The spin of seven strongly repelling electrons on an eight-dot piece of the triangular lattice

The dots, with one orbital each, lie on a triangular grid:

 1   2       3
   4   5   6   7
         8

The 11 nearest-neighbour bonds are 1–2, 4–5–6–7, 1–4, 2–4, 2–5, 3–6, 3–7, 5–8 and 6–8. The Hamiltonian is H = −Σ tᵢⱼhᵢⱼ + U Σ nᵢ↑nᵢ↓, where hᵢⱼ = Σσ (c†ᵢσ cⱼσ + h.c.) hops along a bond. The hopping tᵢⱼ is 0.5 on 5–6, and 1 on the other bonds.

This finite Hubbard model holds seven electrons, and E(S) is its lowest energy with total spin S. Which spin does the ground state have at large U, and from which U on can that be proved?

Each U that suffices for the proof is rounded up, as are bounds marked ≤. Ratios come from the printed numbers.

The one-electron levels are −2.7883, −2.1307, −0.8050, 0.4820, 1 (twice), 1.4632 and 1.7788. The fully polarized state fills the lowest seven, for an energy of −1.7788 at any U. There is one hole, and the product of the matrix elements −t is negative around the loop through dots 1, 2 and 4, so Nagaoka's sign condition fails. Let T be the hopping, P project on states with no doubly occupied dot, and Q = 1 − P. At U = ∞ only PTP is left.

S | multiplets in P | in Q | lowest of T | lowest of PTP
1/2 | 112 | 2240 | −10.9660 | −2.6307
3/2 | 112 | 1232 | −9.1610 | −2.5392
5/2 | 48 | 168 | −6.0303 | −2.3939
7/2 | 8 | 0 | −1.7788 | −1.7788

The doublet wins at U = ∞, and since that state feels no repulsion, its energy E* ≈ −2.6307 is an upper bound at every U. For another spin, let γ be the height of PTP above E*, and κ the depth of T below E*, so that Q(H − E*)Q ≥ U − κ. With B = QTP, the Schur complement shows that this spin lies above E* once U > κ + ‖B(PTP − E*)⁻¹B†‖, and more crudely once U > κ + ‖B‖²/γ. For S = 3/2 the crude value is about 6.5303 + 20.0084/0.0915. Keeping all of QHQ gives the exact U at which the spin passes E*. Each value is rounded up and verified (1.3 s in all), and covers every larger U. S = 7/2 has no states in Q, and stays above E*.

S | κ | γ | ‖B‖² | U that suffices: crude | with the resolvent | with all of QHQ
3/2 | 6.5303 | 0.0915 | 20.0084 | 226 | 204 | 196
5/2 | 3.3996 | 0.2368 | 11.6745 | 52.8 | 50.6 | 45.4

So the ground state is a doublet for every U ≥ 196. The crude test asks for 1.15 times that, and the resolvent for 1.04 times. The doublet's own energy is lower at finite U, and an upper bound found at one U holds for all smaller U. Using it in place of E* extends the proof a step at a time.

from U | E(1/2) ≤ | first other spin to reach it | proved down to U
196 | −2.7437 | 3/2 | 88.2
88.2 | −2.8809 | 3/2 | 53
53 | −3.0449 | 3/2 | 35.8
35.8 | −3.2398 | 3/2 | 25.8
25.8 | −3.4684 | 3/2 | 19.3
19.3 | −3.7372 | 3/2 | 14.7
14.7 | −4.0599 | 3/2 | 11.4
11.4 | −4.4336 | 3/2 | 8.79

Together these prove S = 1/2 for all U ≥ 8.79, where we stop. Uncertified values of E(S) − E*, for the spins that depend on U, are:

U | S = 1/2 | S = 3/2 | S = 5/2
5 | −3.531 | −2.825 | −1.254
10 | −2.026 | −1.604 | −0.685
20 | −1.070 | −0.803 | −0.274
50 | −0.439 | −0.270 | 0.021
100 | −0.221 | −0.089 | 0.127
200 | −0.111 | 0.002 | 0.182
500 | −0.044 | 0.056 | 0.215

Other electron numbers N < 8 go the same way.

N | E* | other S | κ | γ | ‖B‖² | U with the resolvent | with all of QHQ
2 | −4.9707 (S = 0) | 1 | −0.0517 | 0.0517 | 0.00 | 0 | 0
3 | −6.0957 (S = 1/2) | 3/2 | −0.3717 | 0.3717 | 0.00 | 0 | 0
4 | −6.4463 (S = 0) | 1 | 2.0660 | 0.2491 | 12.35 | 42.7 | 37.6
4 | the same | 2 | −1.2043 | 1.2043 | 0.00 | 0 | 0
5 | −5.9490 (S = 1/2) | 3/2 | 2.0813 | 0.7568 | 12.26 | 15.6 | 10.1
5 | the same | 5/2 | −1.7070 | 1.7070 | 0.00 | 0 | 0
6 | −4.6997 (S = 0) | 1 | 5.4613 | 0.1150 | 21.24 | 180 | 173
6 | the same | 2 | 2.3306 | 0.7209 | 12.15 | 17.1 | 12.6
6 | the same | 3 | −1.4577 | 1.4577 | 0.00 | 0 | 0